Do the charges −1, −1 and 0.95 bind at masses 1, 0.8 and 1/4?

In the 3D continuum (ħ = 1), three particles with masses 1, 0.8 and 1/4 and charges −1, −1 and 0.95 have
H = p₁²/2 + 5p₂²/8 + 2p₃² + 1/r₁₂ − 0.95/r₁₃ − 0.95/r₂₃.
E is the bottom of the spectrum at zero total momentum.

Final and intermediate bounds are rounded outwards (lower ones down, upper ones up), with their coefficients rounded in the safe direction. The percentage comes from the printed numbers.

1. The threshold. The atom 13 has reduced mass 0.2 and energy −0.09025 and the atom 23 has reduced mass 4/21 and energy −361/4200, so binding means E < −0.09025. Far away, particle 2 feels 1/(20r), so any binding has to come from short distances.

2. One exponential. Any state's mean energy bounds E from above. Put r₁₂ = x + y, r₁₃ = x + z, r₂₃ = y + z, with volume r₁₂r₁₃r₂₃ dx dy dz. For the weight exp(−αx − βy − γz), let Π = αβγ. In units of 1/Π³, the overlap (the integral of 1) is 2(α + β + γ)(αβ + αγ + βγ) − 4Π, and the integral of 1/r₁₂ is 2α²β² + (α + β + γ)Π. By parts, ψ = e^(−F) has ⟨p²⟩ = ⟨∇²F⟩/2. Between two exponentials with exponents a, b and a′, b′ at a particle, its p² gives (a + b)(a′ + b′) − (ab′ + a′b)(1 − cos θ), with θ the angle there, and the integral of 1 − cos θ₁ is 4α²(β + γ). Take ψ = exp(−r₁₂/2 − 13r₁₃/2).
ψ² has (α, β, γ) = (14, 1, 13), Π = 182 and overlap 2·28·209 − 4·182 = 10976. 1/r₁₂ gives 2·14² + 5096 = 5488, 1/r₁₃ gives 2·182² + 5096 = 71344 and 1/r₂₃ gives 2·13² + 5096 = 5434.
Then p₁² gives (1/2)·5488 + (13/2)·71344 = 466480, p₂² gives (1/2)·5488 = 2744 and p₃² gives (13/2)·71344 = 463736. The kinetic energy is (1/2)·466480 + (5/8)·2744 + 2·463736 = 1162427 and the net attraction is −5488 + 0.95·71344 + 0.95·5434 = 67451.1.
Multiplying the exponents by λ gives ⟨H⟩ ≤ 105.91λ² − 6.1453λ. At λ ≈ 0.02901, E ≤ −6.1453²/(4·105.91) ≤ −0.08914. That is 1.2% above −0.09025.

3. Two exponentials. Take ψ = φ + 0.8χ, with φ = exp(−r₁₂ − 3r₁₃ − 13r₂₃) and χ = exp(−r₁₂ − 14r₁₃).
φ² has (α, β, γ) = (8, 28, 32), Π = 7168 and overlap 2·68·1376 − 4·7168 = 158464. 1/r₁₂ gives 2·224² + 487424 = 587776, 1/r₁₃ gives 2·256² + 487424 = 618496 and 1/r₂₃ gives 2·896² + 487424 = 2093056.
Then p₁² gives 587776 + 3·618496 = 2443264, p₂² gives 587776 + 13·2093056 = 27797504 and p₃² gives 3·618496 + 13·2093056 = 29065216. The kinetic energy is (1/2)·2443264 + (5/8)·27797504 + 2·29065216 = 76725504 and the net attraction is −587776 + 0.95·618496 + 0.95·2093056 = 1988198.4.
φχ has (α, β, γ) = (19, 15, 30), Π = 8550 and overlap 2·64·1305 − 4·8550 = 132840. 1/r₁₂ gives 2·285² + 547200 = 709650, 1/r₁₃ gives 2·570² + 547200 = 1197000 and 1/r₂₃ gives 2·450² + 547200 = 952200. The three 1 − cos θ give 64980, 44100 and 122400.
Then p₁² gives 60·132840 − 17·64980 = 6865740, p₂² gives 14·132840 − 13·44100 = 1286460 and p₃² gives 224·132840 − 182·122400 = 7479360. The kinetic energy is (1/2)·6865740 + (5/8)·1286460 + 2·7479360 = 38391255/2 and the net attraction is −709650 + 0.95·1197000 + 0.95·952200 = 1332090.
χ² has (α, β, γ) = (30, 2, 28), Π = 1680 and overlap 2·60·956 − 4·1680 = 108000. 1/r₁₂ gives 2·60² + 100800 = 108000, 1/r₁₃ gives 2·840² + 100800 = 1512000 and 1/r₂₃ gives 2·56² + 100800 = 107072.
Then p₁² gives 108000 + 14·1512000 = 21276000, p₂² gives 108000 and p₃² gives 14·1512000 = 21168000. The kinetic energy is (1/2)·21276000 + (5/8)·108000 + 2·21168000 = 53041500 and the net attraction is −108000 + 0.95·1512000 + 0.95·107072 = 1430118.4.
Relative to φ², the other two have the weights 1.6·(3584/4275)³ ≈ 0.9427914 and 0.64·(64/15)³ ≈ 49.71027. The sums are about 5652410 for the norm, 2731530000 for the kinetic energy and 74335700 for the attraction.
Multiplying the exponents by λ gives ⟨H⟩ ≤ 483.26λ² − 13.151λ. At λ ≈ 0.01361, E ≤ −13.151²/(4·483.26) ≤ −0.08946.

Result: E ≤ −0.09025, the threshold itself. The trial states reach only −0.08946, so they fail to prove binding. A large basis reaches −0.09154 (uncertified).